Casimir inequalities for a spin-(1, ½, 1) Heisenberg strip with three sites, one triangle and one square per cell

Each cell n ∈ ℤ has spins aₙ, bₙ and cₙ of lengths 1, ½ and 1 (ħ = 1), and

H = Σₙ [2 (aₙ·bₙ + bₙ·cₙ + aₙ·cₙ + aₙ·bₙ₊₁ + bₙ·cₙ₊₁) + cₙ·aₙ₊₂].

Bound the ground-state energy per cell, e, in exact rationals by adding angular momenta.

Bounds are rounded outwards (lower ones down, upper ones up), but a fraction's decimal after ≈ is rounded to the nearest. The gap and percentages come from the printed bounds.

Averaged over n, let x = ⟨aₙ·bₙ + bₙ·cₙ⟩/2, y = ⟨aₙ·cₙ⟩, z = ⟨aₙ·bₙ₊₁ + bₙ·cₙ₊₁⟩/2 and u = ⟨cₙ·aₙ₊₂⟩, so that e = 4x + 2y + 4z + u. A block here is two groups of spins, with one coupling inside each and one between them. The pairs in a group of total length A add up to [A(A + 1) − Σs(s + 1)]/2, and groups of lengths A ≥ B have a scalar product in [−B(A + 1), AB]. A block's lowest level, averaged over its images under the lattice's symmetries, is a linear inequality on the means, and a linear program combines these.

Single bonds give x ≥ −1, y ≥ −2, z ≥ −1 and u ≥ −2, so e ≥ −4 − 4 − 4 − 2 = −14.

Blocks of three spins:
- (a₁ + b₁ + c₁)² ≥ 3/4 (spin ½ or more) puts its three pairs' sum at or above (3/4 − 2×2 − 3/4)/2, so 2x + y ≥ −2 (the last optimum had −4).
- b₂·(a₁ + c₃) ≥ −½×(2 + 1), so z ≥ −3/4 (was −1).
- c₂·(b₁ + a₄) ≥ −1×(3/2 + 1), so z + u ≥ −5/2 (was −3).
Then e = 2(2x + y) + 3z + (z + u) ≥ −4 − 9/4 − 5/2 = −35/4 = −8.75. An optimal point is x = −1/2, y = −1, z = −3/4, u = −7/4. Such blocks of four, five or six gain nothing in x, y, z and u alone.

Bring in the uncoupled p = ⟨aₙ·aₙ₊₁ + cₙ·cₙ₊₁⟩/2 and q = ⟨aₙ·cₙ₊₁⟩, which must cancel in the end:
- With a₁ + c₁ + c₂ of length 0, 1, 2 or 3, 4 b₁·(a₁ + c₁ + c₂) + a₁·c₁ + a₁·c₂ + c₁·c₂ is at least 0 − 3 = −3, −4 − 2 = −6, −6 + 0 = −6 or −8 + 3 = −5, so 8x + y + 4z + p + q ≥ −6.
- c₂·(b₁ + a₂ + a₄) ≥ −1×(5/2 + 1), so y + z + u ≥ −7/2.
- With a₁ + c₁ of length 0, 1 or 2, −c₂·(a₁ + c₁) + a₁·c₁ is at least 0 − 2 = −2, −1 − 1 = −2 or −2 + 1 = −1, so y − p − q ≥ −2.
Then e = (1/2)(8x + y + 4z + p + q) + (y + z + u) + (1/2)(y − p − q) + z ≥ −3 − 7/2 − 1 − 3/4 = −33/4 = −8.25. An optimal point is x = −1/4, y = −3/2, z = −3/4, u = −5/4, p = 11/12, q = −5/12.

All two-group blocks of up to six among nine consecutive spins (ordered a₁, b₁, c₁, a₂, …), with 16 unknowns, give e ≥ −7.2988 from 13 inequalities, a separate certificate that is not printed. The uncoupled p and q were picked with hindsight, by trying subsets of the means in this program's certificate.

From above, take products of blocks in which two groups at full length are coupled to their least total spin. The projection theorem gives the moments, and a bond between blocks has their product. Periods of 1, 2 and 3 cells were searched.
- Single spins, repeated every cell: point a₁ up and b₁, c₁ down. Then x = (−1/2 + 1/2)/2 = 0, y = −1, z = (−1/2 + 1/2)/2 = 0 and u = −1, so e ≤ −3.
- Pairs, repeated every two cells: couple a₁ with b₂ to total spin ½, pointing up, so that ⟨a₁·b₂⟩ = −1, ⟨aᶻ₁⟩ = 2/3 and ⟨bᶻ₂⟩ = −1/6; likewise c₁ with b₁, pointing down; couple a₂ with c₂ to a singlet, so that ⟨a₂·c₂⟩ = −2. Then x = (1/9 + 2×0 − 1)/4 = −2/9, y = (−4/9 − 2)/2 = −11/9, z = (−1 + 2×0 + 1/9)/4 = −2/9 and u = (−4/9 + 0)/2 = −2/9, so e ≤ −40/9 ≈ −4.4444.
- Up to four spins, repeated every three cells: couple a₁ with c₁ to a singlet, so that ⟨a₁·c₁⟩ = −2; couple b₁ + a₂ (spin 3/2) with c₂ + b₃ (spin 3/2) to a singlet, so that, for example, ⟨b₁·b₃⟩ = −5/12, ⟨a₂·c₂⟩ = −5/3 and ⟨b₁·c₂⟩ = −5/6; couple b₂ + a₃ (spin 3/2) with c₃ to total spin ½, pointing up, so that ⟨b₂·c₃⟩ = −5/6, ⟨a₃·c₃⟩ = −5/3, ⟨bᶻ₂⟩ = 5/18, ⟨aᶻ₃⟩ = 5/9 and ⟨cᶻ₃⟩ = −1/3. Then x = 0, y = (−2 − 2×5/3)/3 = −16/9, z = (3×0 − 3×5/6)/6 = −5/12 and u = 0, so e ≤ −47/9 ≈ −5.2222.

Numerically, locally translation-invariant density matrices on 8 spins certify e ≥ −7.659 (0.9 s for the best cluster tried), and a matrix-product state of bond dimension 32 certifies e ≤ −6.325 (2 s). The gap between the rational bounds −7.2988 (from all two-group blocks) and −47/9 is 2.08, about 33% of |e| ≈ 6.325.

The matrix-product state has x = −0.247, y = −1.124, z = −0.576, u = −0.786, p = 0.459 and q = 0.096 (uncertified). Its excess over −33/4, which includes its own error, is the sum of each inequality's slack times its multiplier:

inequality | slack | multiplier | product
8x + y + 4z + p + q ≥ −6 | 1.151 | 1/2 | 0.576
y + z + u ≥ −7/2 | 1.014 | 1 | 1.014
y − p − q ≥ −2 | 0.321 | 1/2 | 0.161
z ≥ −3/4 | 0.174 | 1 | 0.174

These products, from the rounded means, add up to 1.925.

With coupling J on the u bonds, e = 4x + 2y + 4z + Ju. Leaving out the uncoupled pairs, the inequalities above give:

J | optimal x, y, z, u | e ≥
0 to 4 | −1/2, −1, −3/4, −7/4 | −7 − (7/4)J
4 to 8 | −1/2, −1, −1/2, −2 | −6 − 2J